Moment hierarchy for the spin-1/2 Heisenberg model on a modulated diamond lattice, J = (1, 0.3, 0.5, 1)

Spins 1/2 sit on an infinite diamond lattice with a periodic pattern of couplings. Its 3D cell has four sites (A1 to A4), and A2(0,0,−1) is A2 shifted by (0,0,−1) cells. Each cell's eight bonds form four classes of equivalent bonds:
class 1, J₁ = 1: A1–A2(0,0,−1), A3–A4 (making dimers)
class 2, J₂ = 0.3: A1–A4(1,−1,0), A2–A3(1,0,0) (making dimers)
class 3, J₃ = 0.5: A1–A4(0,−1,0), A2–A3 (making dimers)
class 4, J₄ = 1: A1–A2, A3–A4(0,0,1) (making dimers)
At these couplings classes 1 and 4 are also equivalent to each other, but only symmetries that keep each class are used.
H = Σ J Sᵢ·Sⱼ counts each bond once, with ħ = 1. Bound the ground-state energy per site, e.

Bounds and proved ranges are rounded outwards (lower ends down, upper ends up), and a tiny safety margin can shift even round values. Gaps and percentages come from the printed numbers.

Let c₁, c₂, c₃, c₄ be the means of ⟨S·S⟩ over each class. Then e = 0.5 c₁ + 0.15 c₂ + 0.25 c₃ + 0.5 c₄. Squares give a first bound. Their four-spin terms cancel by S×S = iS, and an unbonded pair is given its extreme S·S.
Let S be A1's spin, and L₁ the spin of A2(0,0,−1), L₂ the spin of A4(1,−1,0), L₃ the spin of A4(0,−1,0) and L₄ the spin of A2. For U = −2.22 S − 0.5 L₁ − 0.12 L₂ − 0.21 L₃ − 0.5 L₄ + iS×(L₁ + 0.25 L₂ + 0.43 L₃ + L₄) and V = 1.11 + S·(L₁ + 0.25 L₂ + 0.43 L₃ + L₄),
  0 ≤ U†·U + V² = 4.9284 + 6.88 S·L₁ + 2.0753 S·L₂ + 3.4307 S·L₃ + 6.88 S·L₄ + L₁² + 0.495 L₁·L₂ + 0.855 L₁·L₃ + 2L₁·L₄ + 0.061275 L₂² + 0.21165 L₂·L₃ + 0.495 L₂·L₄ + 0.182775 L₃² + 0.855 L₃·L₄ + L₄².
On average S·L₁ = c₁, S·L₂ = c₂, S·L₃ = c₃, S·L₄ = c₄, L₁² = 0.75, L₁·L₂ ≤ 0.25, L₁·L₃ ≤ 0.25, L₁·L₄ ≤ 0.25, L₂² = 0.75, L₂·L₃ ≤ 0.25, L₂·L₄ ≤ 0.25, L₃² = 0.75, L₃·L₄ ≤ 0.25 and L₄² = 0.75, so 6.88 c₁ + 2.0753 c₂ + 3.4307 c₃ + 6.88 c₄ ≥ −7.83935.
Multiplying by 0.07267 gives e ≥ −0.56969 + R, with the remainder R = 0.00004 c₁ − 0.00082 c₂ + 0.0007 c₃ + 0.00004 c₄ (rounded away from zero). Since c₁ ≥ −3/4, c₂ ≤ 1/4, c₃ ≥ −3/4 and c₄ ≥ −3/4, R ≥ −0.00079. So e ≥ −0.5705.

Any state bounds e from above. These repeat a unit along the given cell vectors, perhaps with commuting or disjoint gates on top, so that interval arithmetic can evaluate them on the infinite lattice.
optimized unit | repeated by | e ≤
four unentangled spins | (1,0,0) (0,1,0) (0,0,1) | −0.35 + 10⁻⁶
four spins with 8 commuting gates exp(−iθSᶻSᶻ), one a bond, in local axes | (1,0,0) (0,1,0) (0,0,1) | −0.4751
one 16-site cluster | (1,1,0) (1,0,−2) (1,−1,0) | −0.4666
one 16-site cluster joined by two 4-site and one 2-site gate | (1,1,−1) (1,0,1) (1,−1,−1) | −0.4821

The matrix ⟨P†Q⟩ over any list of operators is positive semidefinite in every state. A ground state averaged over symmetries keeps its energy, so entries can be equated under translations and 4 point operations, and many vanish or coincide by spin symmetries and time reversal. Optimizing over the remaining entries, or moments, is a semidefinite program, whose dual certificate is verified in interval arithmetic. The list is centred on A1, with 1 included, and reach is the sum of an operator's sites' distances from the centre, in bonds. For example, with A1, A2(0,0,−1), A4(1,−1,0) as sites 0 to 2, the matrix's real part, summed over components, includes
P \ Q | S₀ | S₁ | S₂ | iS₀×S₁ | iS₀×S₂
S₀ | 3/4 | c₁ | c₂ | −c₁ | −c₂
S₁ | c₁ | 3/4 | ⟨S₁·S₂⟩ | c₁ | 0
S₂ | c₂ | ⟨S₁·S₂⟩ | 3/4 | 0 | c₂
iS₀×S₁ | −c₁ | c₁ | 0 | 3/8 − (1/2)c₁ | (1/2)⟨S₁·S₂⟩
iS₀×S₂ | −c₂ | 0 | c₂ | (1/2)⟨S₁·S₂⟩ | 3/8 − (1/2)c₂

rung | operators added (how many) | moments | e ≥ | relative gap to −0.4821 | uncertified c₁, c₂, c₃, c₄ | seconds
1 | Sᵢ to reach 1 (5) | 10 | −1.0501 | 118% | −0.75, −0.75, −0.75, −0.75 | <0.1
2 | Sᵢ to reach 3 (41) | 149 | −1.0501 | 118% | −0.75, −0.75, −0.75, −0.75 | <0.1
3 | Sᵢ·Sⱼ on bonds to reach 3 (16) | 225 | −0.7199 | 49% | −0.55, −0.42, −0.42, −0.55 | <0.1
4 | Sᵢ×Sⱼ on bonds to reach 3 (16) | 377 | −0.5316 | 10% | −0.45, −0.18, −0.24, −0.45 | <0.1
5 | rank-2 SᵢSⱼ on bonds to reach 3 (16) | 377 | −0.5316 | 10% | −0.45, −0.18, −0.24, −0.45 | 0.1
6 | products of spins two steps apart to reach 2 (54) | 896 | −0.5230 | 8.5% | −0.44, −0.16, −0.23, −0.44 | 0.4
7 | three-spin products to reach 2 (24) | 1040 | −0.5212 | 8.1% | −0.44, −0.17, −0.23, −0.44 | 0.6
8 | Sᵢ to reach 4 (83); Sᵢ×Sⱼ on bonds to reach 5 (52); three-spin products to reach 3 (72) | 3939 | −0.5134 | 6.5% | −0.43, −0.18, −0.24, −0.43 | 21
Rank 2 is the symmetric traceless part of the tensor product, and pairs two steps apart get all three products. Three-spin products live on connected triples, as Sᵢ(Sⱼ·Sₖ) and Sᵢ·(Sⱼ×Sₖ). The levels of a two-arm star require c₁ + c₄ ≥ −1, but rungs 1, 2 and 3 have −1.50, −1.50 and −1.10. Rung 4 has −0.90.

Starting from rung 7's −0.5212, each group of operators is either dropped or extended by one shell, and the extensions' gains were used to choose rung 8:
operators | e ≥ if dropped | next reach (how many) | moments | e ≥ if extended
Sᵢ | −0.5393 | 4 (83) | 1975 | −0.5193
Sᵢ·Sⱼ on bonds | −0.5215 | 5 (52) | 1608 | −0.5207
Sᵢ×Sⱼ on bonds | −0.5347 | 5 (52) | 2176 | −0.5169
rank-2 SᵢSⱼ on bonds | −0.5212 | 5 (52) | 2744 | −0.5212
products of spins two steps apart | −0.5284 | not run | – | –
three-spin products | −0.5230 | 3 (72) | 1526 | −0.5173
Dropping Sᵢ costs most, 0.0181 or 46% of that rung's gap. Of the extensions that were run, that of Sᵢ×Sⱼ on bonds gains most, 0.0043 or 11% of that rung's gap. Adding Sᵢ·Sⱼ on bonds gained 0.3302 at first, but only 0.0003 of that is lost by dropping them now.

Rung 8 raises the −0.5705 worked out above to −0.5134, with a separate certificate that isn't printed. So −0.5134 ≤ e ≤ −0.4821, which is 0.1321 to 0.1634 below the unentangled state's −0.35. Quantum Monte Carlo on 1536 sites at temperature 1/40 gives an uncertified −0.4923 ± 0.0001, 67% of the way from the lower bound to the upper. Minimizing and maximizing a mean under rung 7 and e ≤ −0.4821 bounds it too.
symmetry-averaged mean | rung 8, uncertified | best trial state | proved range
c₁ | −0.428 | −0.411 | −0.639 to −0.198
c₂ | −0.177 | −0.142 | −0.389 to 0.123
c₃ | −0.237 | −0.195 | not run
c₄ | −0.428 | −0.414 | −0.639 to −0.198
S·S on A1–A3 (2 steps) | 0.163 | not run | −0.075 to 0.245
S·S on A1–A1(1,0,0) (2 steps) | 0.139 | not run | −0.201 to 0.241
S·S on A1–A4 (3 steps) | −0.159 | not run | −0.367 to 0.160
S·S on A1–A2(1,0,0) (3 steps) | −0.143 | not run | not run
S·S on A1–A1(0,1,0) (4 steps) | 0.167 | not run | not run

At other values of J₃, rung 7 and a state with commuting gates, its repeating unit and angles chosen afresh for each row, give these bounds, beside the rung's uncertified means:
J₃ | e ≥ | e ≤ | relative gap | c₁ | c₂ | c₃ | c₄ | S·S on A1–A3
−0.1 | −0.4877 | −0.4353 | 12% | −0.46 | −0.18 | 0.08 | −0.46 | −0.08
0.1 | −0.4879 | −0.4356 | 12% | −0.46 | −0.18 | −0.09 | −0.46 | 0.08
0.3 | −0.5012 | −0.4535 | 11% | −0.45 | −0.17 | −0.17 | −0.45 | 0.13
0.7 | −0.5474 | −0.5007 | 9.3% | −0.42 | −0.17 | −0.29 | −0.42 | 0.18
0.9 | −0.5798 | −0.5306 | 9.3% | −0.39 | −0.17 | −0.35 | −0.39 | 0.19
1.3 | −0.6614 | −0.6041 | 9.5% | −0.34 | −0.16 | −0.46 | −0.34 | 0.19